Carrying a lower bound's operators from one geometry to the next: 7 electrons in 6 orbitals of ZnOH with its Zn–O bond stretched to 2.30 Å

ZnOH, with its Zn–O bond stretched from 1.76 to 2.30 Å. We keep 7 electrons in 6 localized ROHF/def2-SVP orbitals of the doublet, and freeze the other 32. Filled in the mean field: 1 = d(Zn), 2 = d′(Zn), 3 = σ(Zn–O). Half filled: 4 = s(Zn). Empty: 5 = p(Zn), 6 = σ*(Zn–O).

Let a_p and b_p remove an up and a down electron from orbital p, and E_pq = a_p†a_q + b_p†b_q. Then H = Σ h_pq E_pq + ½ Σ (pq|rs) (E_pq E_rs − δ_qr E_ps) is defined by these rounded integrals, with h_pq = h_qp and (pq|rs) = (qp|rs) = (rs|pq). Any others are set to zero. That can drop small repulsion integrals, apart from their mean field, which we add to h. With that and the rounding, this H is only a model of the active space. Energies are in millihartree.
h11 = −4986, h22 = −4992, h33 = −2648, h44 = −2388, h55 = −2256, h66 = −2222, h23 = 41, h24 = 100, h26 = 129, h34 = −75, h36 = −134, h46 = −110
(11|11) = 1139, (11|22) = 1037, (11|33) = 296, (11|44) = 401, (11|55) = 417, (11|66) = 383, (22|22) = 1137, (22|33) = 305, (22|44) = 404, (22|55) = 408, (22|66) = 395, (33|33) = 669, (33|44) = 258, (33|55) = 265, (33|66) = 406, (44|44) = 335, (44|55) = 314, (44|66) = 292, (55|55) = 358, (55|66) = 303, (66|66) = 360
(12|12) = 51, (14|14) = 6, (15|15) = 9, (16|16) = 2, (23|23) = 2, (24|24) = 8, (25|25) = 5, (26|26) = 9, (34|34) = 49, (35|35) = 13, (36|36) = 83, (45|45) = 59, (46|46) = 51, (56|56) = 25
(11|24) = −28, (11|26) = −31, (11|34) = 48, (11|36) = 57, (11|46) = −2, (22|24) = −33, (22|26) = −35, (22|34) = 45, (22|36) = 58, (22|46) = −9, (33|23) = −10, (33|26) = −16, (33|34) = −125, (33|36) = −113, (33|46) = 92, (44|24) = −10, (44|26) = 3, (44|34) = 19, (44|36) = 4, (44|46) = −33, (55|12) = 8, (55|13) = 3, (55|14) = 7, (55|16) = 3, (55|23) = 2, (55|26) = −2, (55|34) = 24, (55|36) = 29, (55|46) = −2, (66|23) = −6, (66|24) = −6, (66|26) = −11, (66|34) = −26, (66|36) = −8, (66|46) = 30
(12|14) = −2, (12|16) = −2, (13|14) = 2, (14|16) = 2, (15|25) = 5, (15|35) = 6, (15|45) = 13, (15|56) = 5, (23|24) = 2, (23|26) = 3, (23|34) = 2, (24|46) = 8, (25|35) = 5, (25|45) = 11, (25|56) = 5, (26|34) = 3, (26|36) = −3, (26|46) = −7, (34|36) = 51, (34|46) = −30, (35|45) = 23, (35|56) = 12, (36|46) = −16, (45|56) = 13

E₀ is the lowest energy of this finite-basis H for 7 electrons with total spin 1/2. ⟨H⟩ is linear in the moments γ_pq = ⟨E_pq⟩ and Γ(pq|rs) = ⟨E_pq E_rs⟩ − δ_qr γ_ps, the spin-free one- and two-electron reduced density matrices (RDMs). As H is real, we can take the state to be real, with γ_pq = γ_qp and Γ(pq|rs) = Γ(rs|pq) = Γ(qp|sr). Minimizing ⟨H⟩ over all values of the moments that meet a chosen set of necessary conditions is a semidefinite program, and gives a lower bound (the variational 2-RDM method, or bootstrap).

Our operators are the excitations E_pq, the triplet excitations M_pq = √6 b_p†a_q, the singlet pairs S_pq = b_q a_p + b_p a_q, the triplet pairs T_pq = √6 a_q a_p, the hole pairs S† and T†, and c_p = √2 a_p and c†. The square roots only clear fractions. Averaging a state over all directions of its spin leaves γ and Γ unchanged, so we always do so, for trial states too. Then γ and Γ determine the averages of our operators' products. Normal ordering gives
⟨M_pq†M_rs⟩ = 3δ_pr γ_qs − Γ(qp|rs) − 2Γ(qs|rp)
⟨S_pq†S_rs⟩ = Γ(pr|qs) + Γ(ps|qr)
⟨T_pq†T_rs⟩ = Γ(pr|qs) − Γ(ps|qr)
For holes, add 2δ_pq w_rs + 2δ_rs w_pq − δ_ps w_rq − δ_rq w_ps to each Γ(pq|rs), where w = δ − γ.

The N-representability conditions that we impose are:
- Sum rules, two for the number of electrons and one for the total spin: Σ γ_pp = 7, Σ_r Γ(pq|rr) = 6γ_pq and Σ Γ(pq|qp) = −12.
- Box bounds: 0 ≤ γ_pp ≤ 2, 0 ≤ Γ(pp|qq) ≤ 4, and any other γ is within ±1 and Γ within ±2.
- ⟨A†A⟩ ≥ 0 for each single operator A above.
- The square O†O has ⟨O†O⟩ ≥ 0 for every real combination O of the operators in a chosen basis, so that their moment matrix ⟨A†B⟩ is positive semidefinite. It has a block for each type of operator, and the constant 1 counts as type E. Complete blocks give the P (S, T), Q (S†, T†) and G (E, M) conditions.

This H is small enough to diagonalize, so we do that first. To make a trial state, we take the main kets of the exact lowest state, and optimize and round their amplitudes. This trial state, which we don't normalize, gives an upper bound. In its kets, pq creates the singlet pair a_p†b_q† + a_q†b_p†, pp creates a_p†b_p†, and a lone p creates a_p†.
ψ = 200|11 22 33 4⟩ − 14|11 22 66 4⟩ − 12|11 22 46 3⟩ − 11|11 22 44 3⟩ + 10|11 22 44 6⟩ + 8|11 22 55 3⟩ − 3|11 22 55 4⟩ − 3|11 22 66 3⟩ + 3|11 33 55 2⟩ + 3|22 33 55 1⟩ − 2|11 22 36 4⟩ − 2|11 22 55 6⟩ + |11 23 55 4⟩ + |11 33 46 2⟩ − |11 33 66 2⟩ + |13 22 55 4⟩ − |22 33 55 4⟩
Its energy is U ≈ −16199.238, and its correlation energy, counted from its first ket, is 13.2. The orbitals hold 2.00, 2.00, 1.97, 1.00, 0.00 and 0.02 electrons, each rounded separately. By the gap we mean U minus the lower bound, and by a gain or loss a rise or fall of the lower bound. We also solve with complete blocks beforehand, and use that bound and E₀ to judge our progress and decide when to stop.

We start from 36 operators, and add 24 by a quick search that, after each solve, takes the candidate with the highest estimated gain per operator. That gives this basis:
Complete blocks: S, T
Block E: E12, E13, E14, E16, E21
Block M: M12, M13, M16
Block S†: S11†, S22†, S23†, S24†, S26†, S33†, S34†, S36†, S44†, S46†, S66†
Block T†: T23†, T24†, T26†, T34†, T36†
The bound is then −16219.34.

At each step we look for single operators or small groups that would rule out the current minimizer, and shortlist them, mainly by cheap estimates that use ψ. We try each candidate by solving again, and keep the one that raises the bound most per operator. Those that we show or work through are picked afterwards: the winner, and a sample that favours large gains and violations. Choices are made before rounding, and ties or very near ties are broken arbitrarily. Gains, losses and computed bounds follow from the rounded gaps, so a very small gain or loss shows as zero. Moments, matrix entries, weights and other diagnostics are each rounded from unrounded values, so they can disagree in the last digits, or show as zero when small. Numbers are computed in floating point unless they are called proved. Proved bounds are rounded outwards, and the windows between them come from the printed numbers, as do percentages. By the minimizer we mean the optimal moments, taken near their analytic centre if they aren't unique.

In tables, O combines the new operators, and perhaps some already in the basis, so that its square has a negative average at the minimizer.

Steps 1 to 18, showing only what we keep:
step | gap | add | O | ⟨O†O⟩ | in ψ | gain
1 | 20.10 | M14 | M12 + M14 | −0.78 | 0.001 | 5.05
2 | 15.05 | S55† | S33† + 0.9 S34† + 0.1 S55† + 0.1 S66† | −0.046 | 0.028 | 1.50
3 | 13.55 | E55 | E14 − E21 − 0.8 E55 | −0.079 | 0.0065 | 0.72
4 | 12.83 | M55 | M55 − 0.8 M12 − 0.6 M14 | −0.13 | 0.001 | 0.60
5 | 12.23 | M46 | M46 + 0.8 M13 | −0.053 | 0.017 | 1.25
6 | 10.98 | S14† | S14† − S34† | −1.1 | 0.01 | 0.49
7 | 10.49 | S16† | S16† + S36† | −1.2 | 0.01 | 1.16
8 | 9.33 | S12† | S12† − S34† | −1.7 | 0.01 | 0.81
9 | 8.52 | S13† | S13† − S34† | −2.4 | 0.01 | 1.54
10 | 6.98 | M66 | M66 + 0.8 M12 | −0.033 | 0.027 | 0.30
11 | 6.68 | T46† | T23† + 0.5 T26† − 0.1 T46† | −0.024 | 0.030 | 0.37
12 | 6.31 | M24 | M13 + 0.9 M24 | −0.074 | 0.0005 | 0.26
13 | 6.05 | M34 | M24 − 0.7 M34 | −0.016 | 0.024 | 0.20
14 | 5.85 | M33, M36, M63, M64 | M36 − 0.6 M34 + 0.4 M33 − 0.1 M63 − 0.06 M64 | −0.030 | 0.033 | 1.56
15 | 4.29 | M44 | M36 + 0.5 M33 − 0.5 M55 + 0.1 M44 − 0.07 M63 | −0.010 | 0.012 | 0.31
16 | 3.98 | M26 | M26 − 0.9 M55 + 0.04 M64 | −0.013 | 0.0037 | 0.21
17 | 3.77 | M32 | M36 + 0.5 M33 − 0.4 M34 + 0.3 M32 − 0.06 M63 + 0.05 M44 | −0.0079 | 0.012 | 0.19
18 | 3.58 | M43 | M12 + 0.4 M43 | −0.59 | 0.47 | 0.15

With 21 operators added, the gap is 3.43. We stop here, and accept this gap against the 1.550 that complete blocks would leave. We try removing each operator in turn, and drop 16 that add little. We keep these, with a gap of 3.69:
Block E: E12, E13, E14, E16, E55
Block M: M12, M13, M14, M16, M24, M26, M32, M33, M34, M36, M43, M44, M46, M55, M63, M64, M66
Block S: all but S11, S12, S15, S22 and S25
Block S†: all but S15†, S25†, S35†, S45† and S56†
Block T: T26, T35, T36, T45, T46
Block T†: T23†, T24†, T26†, T34†, T36†, T46†

The dual solution is a certificate: it writes ⟨H⟩ as the bound plus nonnegative terms, such as weighted squares. A term's slack is its value in ψ, so the slacks add up to the gap and show where the bound, or ψ, falls short. In a tight certificate, an operator's square can therefore have a large weight only if the operator nearly annihilates ψ. A certificate's split into squares isn't unique, so squares that we quote in different places can come from different splits.

The sum-of-squares certificate for the conditions that we chose, rounded to rational numbers and verified in exact arithmetic, proves E₀ ≥ −16202.93. These are some of its main squares:
weight | operator | slack
134 | S33† − 0.6 S34† − 0.34 S36† + 0.14 S46† + … | 0.16
112 | S55 + 0.13 S44 + 0.09 S34 + 0.06 S46 + … | 0.34
75 | S46 − 0.28 S44 + 0.19 S66 − 0.11 S34 + … | 0.19
64 | M36 − 0.26 M55 − 0.26 M26 − 0.23 M34 + … | 0.38
To see why S33† and S46† go together, note that S33†|11 22 44 6⟩ = −2 S46†|11 22 33 4⟩. These kets have amplitudes 10 and 200 in ψ, so they cancel in S33† + 0.1 S46†. Its square averages to 0.021 in ψ, against 0.030 for S33† alone.
Note that S55|11 22 55 3⟩ = −2 S34|11 22 33 4⟩. These kets have amplitudes 8 and 200 in ψ, so they cancel in S55 + 0.08 S34. Its square averages to 0.0031 in ψ, against 0.010 for S55 alone.
Note that S46|11 22 46 3⟩ = −2 S34|11 22 33 4⟩ and S46|11 22 36 4⟩ = S34|11 22 33 4⟩. In ψ, |11 22 46 3⟩, |11 22 36 4⟩ and |11 22 33 4⟩ have amplitudes −12, −2 and 200, so they cancel in S46 − 0.11 S34. Its square averages to 0.0070 in ψ, against 0.019 for S46 alone.

With the trial state, we have proved −16202.93 ≤ E₀ ≤ −16199.23, a window of 3.70, or 28% of ψ's correlation energy. Our earlier diagonalization gave E₀ ≈ −16199.46, so the lower bound is off by 3.47 and the upper by 0.23.

The next geometry: 7 electrons in 6 orbitals of ZnOH with its Zn–O bond stretched to 3.80 Å. The orbitals are now 1 = d(Zn), 2 = dx²−y²(Zn), 3 = s(Zn), 4 = p(O), 5 = p(Zn), 6 = pz(Zn). We number each geometry's orbitals to match the last as well as we can, by their names, integrals and mean-field density, and carry each operator over by those numbers. H now has these integrals:
h11 = −4889, h22 = −4890, h33 = −2341, h44 = −1479, h55 = −2144, h66 = −2153, h15 = −2, h25 = −5, h34 = 30, h35 = 43, h45 = 21
(11|11) = 1138, (11|22) = 1045, (11|33) = 406, (11|44) = 140, (11|55) = 407, (11|66) = 421, (22|22) = 1138, (22|33) = 406, (22|44) = 141, (22|55) = 415, (22|66) = 407, (33|33) = 310, (33|44) = 140, (33|55) = 316, (33|66) = 321, (44|44) = 803, (44|55) = 158, (44|66) = 136, (55|55) = 354, (55|66) = 314, (66|66) = 363
(12|12) = 46, (13|13) = 7, (15|15) = 5, (16|16) = 9, (23|23) = 7, (25|25) = 9, (26|26) = 2, (35|35) = 72, (36|36) = 73, (45|45) = 2, (56|56) = 22
(11|34) = −11, (11|35) = −3, (11|45) = −4, (22|34) = −11, (22|35) = −3, (22|45) = −4, (33|34) = −7, (33|45) = −3, (44|15) = 2, (44|25) = 5, (44|34) = 21, (44|35) = −30, (44|45) = 25, (55|12) = 5, (55|13) = −5, (55|23) = −8, (55|34) = −6, (55|35) = −4, (55|45) = −4, (66|12) = 2, (66|13) = 9, (66|34) = −7, (66|35) = −2, (66|45) = −3
(15|25) = 3, (15|35) = −9, (16|36) = 16, (25|35) = −14, (26|36) = 2, (34|35) = −2, (35|45) = −2, (36|46) = −3

As before, we first diagonalize H, solve with complete blocks, and make a trial state:
ψ = 500|11 22 33 4⟩ − 69|11 22 66 4⟩ − 65|11 22 55 4⟩ + 10|13 22 66 4⟩ − 8|11 23 55 4⟩ − 6|13 22 55 4⟩ − 5|11 22 44 5⟩ − 3|11 22 55 3⟩ − 3|11 22 66 3⟩ − 2|11 22 35 4⟩ − 2|11 33 55 4⟩ − 2|22 33 66 4⟩ + |11 23 66 4⟩ + |12 33 55 4⟩
Its energy is U ≈ −15003.873, and its correlation energy, counted from its first ket, is 21. The orbitals hold 2.00, 2.00, 1.93, 1.00, 0.03 and 0.04 electrons.

With the same 65 operators, the bound is −15209.3 and the gap is 205.4. This is what removing some of them would lose, for the last H and for this one:
operator | loss before | loss now
M13 | 24.72 | 36.2
M63 | 1.40 | 0.0
S14 | 1.78 | 0.0
S26 | 0.26 | 0.0
S34 | 6.44 | 0.2
S55 | 58.5 | 39.4
S14† | 0.18 | 0.0
T34† | 0.35 | 0.0
T46† | 0.37 | 0.0

Step 1. The gap is 205.4. We try 30 candidates, and show 10.
Slack in each block or other part of the certificate, leaving out any that rounds to zero: box bounds 203, M 1, S 1.
The off-diagonal moments that lower the minimizer's energy most, relative to ψ, are Γ(35|44) = 2 (−0.01 in ψ; coefficient −60 in ⟨H⟩, counting every term with this moment), γ35 = −0.68 (−0.01 in ψ; coefficient 86 in ⟨H⟩), Γ(25|44) = −2 (0.00 in ψ; coefficient 10 in ⟨H⟩) and Γ(11|45) = 2 (0.00 in ψ; coefficient −8 in ⟨H⟩).
add | O | ⟨O†O⟩ | in ψ | gain
E51, E52 | E55 − 0.6 E51 − 0.6 E52 | −5.0 | 1.5 | 1.4
M15 | M15 + M55 | −10 | <0.1 | 9.0
M45 | M45 + 0.7 M43 | −4.2 | 1.5 | 73.5
M53 | M55 + M66 + 0.6 M53 | −2.8 | 2.1 | 31.6
S35† | S33† − S35† | −2.2 | 0.18 | 42.6
S56† | S16† + S26† + 0.7 S56† | −1.9 | 0.95 | 29.1
T34 | T35 + 0.7 T34 | −4.2 | 1.4 | 85.5
T45† | T24† − 0.8 T45† | −9.3 | 1.9 | 111.4
T56† | T36† + 0.6 T46† + 0.6 T56† | −2.0 | 3.3 | 9.1
c2†, c5† | c2† + 0.4 c5† | −0.48 | 0.32 | 9.3
We keep T45†, which puts a triplet pair into p(O) and p(Zn).

Step 2. The gap is 94.0. We try 30 candidates, and show 9.
Slack by part: box bounds 70, single operators 1, M 2, S 7, S† 1, T† 13.
Terms with most slack, taking at most one from each block: 15(2 − Γ(35|44)) has 29; the square of T34† + 0.33 T45† − 0.21 T24† + … with weight 32 has 13.
add | O | ⟨O†O⟩ | in ψ | gain
M15 | M15 + M55 | −10 | <0.1 | 9.8
M25 | M24 + M25 | −8.0 | <0.01 | 5.4
M54 | M14 − M34 − 0.9 M54 | −5.3 | 2.5 | 51.2
S25 | S25 + S55 | −3.9 | 0.10 | 0.3
S15† | S14† − S15† | −4.0 | <0.01 | 0.0
S35† | S33† + S35† | −3.7 | 0.17 | 32.5
S45† | S14† + 0.6 S45† | −0.81 | 0.35 | 14.4
T34 | T35 + 0.7 T34 | −4.2 | 1.4 | 40.8
T14† | T14† − 0.8 T45† | −9.4 | 1.9 | 9.9
We keep M54, which moves an electron from p(O) to p(Zn) and flips its spin.

If a square averages to −v at the minimizer, forcing it up to zero should raise the bound by about kv²/2, where k is its stiffness. A new operator often gains more than that, since it allows other squares too. One extra solve gives the stiffness of every square: 1/k = gᵀ(∇²Φ)⁻¹g, where g is the gradient of that average with respect to the independent moments, and Φ = −μ Σ log det is the interior-point solver's barrier, summed over the blocks and scalar inequalities, at the central path's point with μ = gap/200. These estimates can be a poor guide, so we leave them out at steps where box bounds account for much of the gap.

Step 3. The gap is 42.8. We try 30 candidates, and show 10.
Terms with most slack: the square of M34 + 0.37 M54 + 0.29 M33 − 0.18 M24 + … with weight 28 has 15; the square of T34† + 0.36 T45† − 0.18 T24† + … with weight 23 has 11.
(a) The minimizer has γ35 = 0.51 (−0.01 in ψ; coefficient 86 in ⟨H⟩), γ33 = 1.82, γ55 = 0.09, Γ(33|33) = 1.79, Γ(33|35) = −0.07, Γ(33|55) = 0.03 and Γ(35|53) = −0.01. For O = S35† + 0.9 S33†,
⟨O†O⟩ = [2 − γ33 − γ55 + Γ(33|55) + Γ(35|53)] + 0.81[4 − 4γ33 + 2Γ(33|33)] + 1.8[2Γ(33|35) − 2γ35] = 0.11 + 0.24 − 2.09 = −1.74, against 0.15 in ψ.
Adding S35† would give the enlarged matrix the lowest eigenvalue −1.6, whose eigenvector's square has stiffness 7.2, which suggests a gain of 9.2. It gains 6.9.
(b) The minimizer has Γ(34|45) = −1.35 (0.00 in ψ; coefficient 0 in ⟨H⟩), Γ(35|44) = 1.16 (−0.01 in ψ; coefficient −60 in ⟨H⟩), Γ(33|44) = 1.83, Γ(34|43) = −1.00, Γ(44|55) = 0.07 and Γ(45|54) = 0.02. For O = T45 + 0.6 T34,
⟨O†O⟩ = [Γ(44|55) − Γ(45|54)] + 0.36[Γ(33|44) − Γ(34|43)] + 1.2[Γ(34|45) − Γ(35|44)] = 0.05 + 1.02 − 3.01 = −1.94, against 1.1 in ψ.
Adding T34 would give eigenvalue −1.5 and stiffness 5.8, so we expect 6.5. It gains 8.4.
(c) The minimizer has Γ(36|65) = 2 (0.00 in ψ; coefficient 0 in ⟨H⟩). For A = M66, B = M55 and C = M53,
⟨A†A⟩ = 3γ66 − 3Γ(66|66) = 0.00
⟨A†B⟩ = −Γ(55|66) − 2Γ(56|65) = 0.00, ⟨B†B⟩ = 3γ55 − 3Γ(55|55) = 0.03
⟨A†C⟩ = −Γ(35|66) − 2Γ(36|65) = −2.00, ⟨B†C⟩ = 3γ35 − 3Γ(35|55) = 1.48, ⟨C†C⟩ = 3γ33 − 2Γ(33|55) − Γ(35|53) = 5.43
So O = A − 0.7B + 0.5C has ⟨O†O⟩ = −1.7, against 1.5 in ψ.
Adding M53 would give eigenvalue −1.2 and stiffness 3.3, so we expect 2.4. It gains 5.5.
Gains from other candidates: E15 → 0.0; M15 → 1.8; M35 → 7.2; M56 → 3.8; S45† → 4.0; T56 → 4.0; T56† → 4.2.
We keep T34, which takes a triplet pair from s(Zn) and p(O). The new certificate has T34 in the square of T45 + 0.29 T35 + 0.19 T34, with weight 26, and its cross terms with T34 supply −10 of the coefficient −60 of Γ(35|44) in ⟨H⟩.

Step 4. The gap is 34.4. We try 30 candidates, and show 6.
Slack by part: box bounds 8.0, single operators 0.4, E 0.1, M 2.4, S 7.8, S† 0.7, T 4.1, T† 10.9.
Off the diagonal, the energy is lowered most by Γ(35|44) = 0.39 (−0.01 in ψ; coefficient −60 in ⟨H⟩), γ35 = −0.15 (−0.01 in ψ; coefficient 86 in ⟨H⟩), Γ(35|35) = −0.38 (−0.25 in ψ; coefficient 72 in ⟨H⟩) and γ15 = 1 (0.00 in ψ; coefficient −4 in ⟨H⟩).
add | lowest eigenvector of the enlarged matrix | eigenvalue −v | eigenvector's square in ψ | k | kv²/2 | gain
E35, E66 | 0.7 E35 + 0.7 E66 + … | −1.9 | 0.05 | 12 | 22 | 3.8
S35† | 0.7 S35† + 0.7 S13† − 0.1 S33† − 0.08 S55† + … | −1.0 | 0.03 | 21 | 11 | 4.8
S45† | 0.8 S14† + 0.5 S45† − 0.4 S34† + 0.08 S44† + … | −0.67 | 0.28 | 37 | 8.3 | 6.2
S56† | 0.9 S16† + 0.4 S56† − 0.1 S36† + … | −0.44 | 0.32 | 78 | 7.6 | 3.8
T56 | 0.7 T56 + 0.7 T36 + … | −4.0 | <0.01 | 3.1 | 25 | 4.0
T56† | 0.9 T36† + 0.5 T56† + … | −1.5 | 1.3 | 4.2 | 4.7 | 2.2
We keep S45†, which puts a singlet pair into p(O) and p(Zn).

Steps 5 to 7, showing only what we keep:
step | gap | add | O | ⟨O†O⟩ | in ψ | gain
5 | 28.21 | T56 | T36 + T56 | −8.0 | <0.01 | 4.00
6 | 24.21 | E11, E35, E44, E53 | E35 − E44 + 0.5 E11 + 0.4 E53 | −1.6 | 0.14 | 6.71
7 | 17.50 | 1 | E35 − 0.5 E11 + 1 | −0.57 | 0.034 | 13.24

With 10 operators added, the gap is 4.26. We stop here to keep the program small. We try removing each operator in turn, and drop 23 that add little. We keep these, with a gap of 4.46:
Block E: 1, E12, E35, E44, E53, E55
Block M: M12, M13, M14, M24, M32, M33, M34, M44, M54, M55, M66
Block S: all but S11, S12, S15, S22, S24, S25, S26 and S46
Block S†: all but S15†, S16†, S25†, S26†, S35†, S36†, S46† and S56†
Block T: T34, T35, T36, T46, T56
Block T†: T23†, T24†, T34†, T45†

The sum-of-squares certificate for the conditions that we chose, rounded to rational numbers and verified in exact arithmetic, proves E₀ ≥ −15008.33. These are some of its main squares:
weight | operator | slack
148 | S22† + 0.08 S11† − 0.03 S14† + … | 0.06
112 | S66 + 0.15 S33 + 0.06 S13 + 0.05 S55 + … | 0.09
92 | S55 + 0.14 S33 − 0.06 S23 − 0.04 S13 + … | 0.29
37 | E35 − 0.65 E44 − 0.2 E55 + 0.63 + … | 0.17
Since S22† puts an electron into the nearly full dx²−y²(Zn), it nearly annihilates ψ, and its square averages to only 0.0001 there.

With the trial state, we have proved −15008.33 ≤ E₀ ≤ −15003.87, a window of 4.46, or 21% of ψ's correlation energy. Our earlier diagonalization gave E₀ ≈ −15003.89, so the lower bound is off by 4.44 and the upper by 0.02.

Here is a summary, with the gap that each H has if we give it the final basis, or complete blocks:
Zn–O in Å | gap at first | added | dropped | kept | gap then | with the final basis | with complete blocks
2.3 | 20.10 | 21 | 16 | 65 | 3.69 | 1981 | 1.550
3.8 | 205.4 | 10 | 23 | 52 | 4.46 | 4.46 | 0.064